Proving the ground-state spin of a ring of 7 sites with bonds to first and second neighbours as a site energy varies

The seven sites have one orbital each, and the 14 bonds are 1–2–…–7, 1–3, 1–6, 1–7, 2–4, 2–7, 3–5, 4–6 and 5–7. The Hamiltonian is H = −t Σ hᵢⱼ + U Σ nᵢ↑nᵢ↓, where hᵢⱼ = Σσ (c†ᵢσ cⱼσ + h.c.) hops along a bond. Here t = 1 and U = 8, so energies are in units of t.

Let H(λ) be this Hamiltonian with the energy of sites 1, 2 and 3 lowered by λ. E(S) is the finite model's lowest energy with four electrons and total spin S. Which spin is lowest at each point of 1.5 ≤ λ ≤ 4?

Lower bounds are rounded down, intervals where the spin is proved are rounded inwards, and those that contain a crossing outwards. Percentages come from the printed intervals.

Values on a grid prove nothing in between, but each E is a minimum of functions linear in λ, and so is concave. It therefore lies above the chord through any two lower bounds, between their points, and below the straight line ⟨H(λ)⟩ of any one trial state, whose slope is that state's occupation of the shifted sites, with a minus sign. The lower bounds below come from verified Cholesky factorizations (the numbers of multiplets are 196 for S = 0 and 210 for S = 1; 0.2 s in all), and the lines from the lowest state at each point, rounded upwards.

λ | E(0) ≥ | line above E(0) | E(1) ≥ | line above E(1) | other spins ≥
1.5 | −10.4313 | −7.0057 − 2.2836λ | −10.5666 | −7.358 − 2.1389λ | −8.4946
2.2 | −12.1130 | −6.5984 − 2.5066λ | −12.1314 | −7.0055 − 2.3299λ | −10.3090
2.3 | −12.3650 | −6.542 − 2.5316λ | −12.3657 | −6.9468 − 2.3559λ | −10.5756
2.5 | −12.8760 | −6.4317 − 2.5776λ | −12.8420 | −6.8246 − 2.4069λ | −11.1134
4 | −16.9322 | −5.7187 − 2.8033λ | −16.7137 | −5.7128 − 2.7502λ | −15.2906

The lines above E(0) from λ = 2.5 and 4 meet at λ ≈ 3.15906, at a height of −14.5745. The nearest rival chord, under E(1), is at −14.5431 there and clears both ends too, so S = 0 on that whole interval. Between λ = 2.5 and 2.3, the chord under E(1) minus the line −6.4317 − 2.5776λ above E(0) goes from 0.0337 to −0.00552, which gives S = 0 from 2.5 down to 2.329. The points were chosen one at a time, each near the middle of a long stretch that was still open. Using every interval's chords and the lines from its two ends, they decide this much:

point added | proved | share of the range left open
1.5 and 4 | S = 1 on (1.5, 1.79); S = 0 on (3.37, 4) | 63%
2.5 | S = 1 on (1.5, 1.94); S = 0 on (2.39, 4) | 18%
2.2 | S = 1 on (1.5, 2.285); S = 0 on (2.334, 4) | 2.0%
2.3 | S = 1 on (1.5, 2.3018); S = 0 on (2.3068, 4) | 0.20%

The triplet and the singlet cross somewhere in 2.3018 ≤ λ ≤ 2.3068. At λ = 2.3 their lines' slopes are −2.3559 and −2.5316, so raising λ favours the singlet.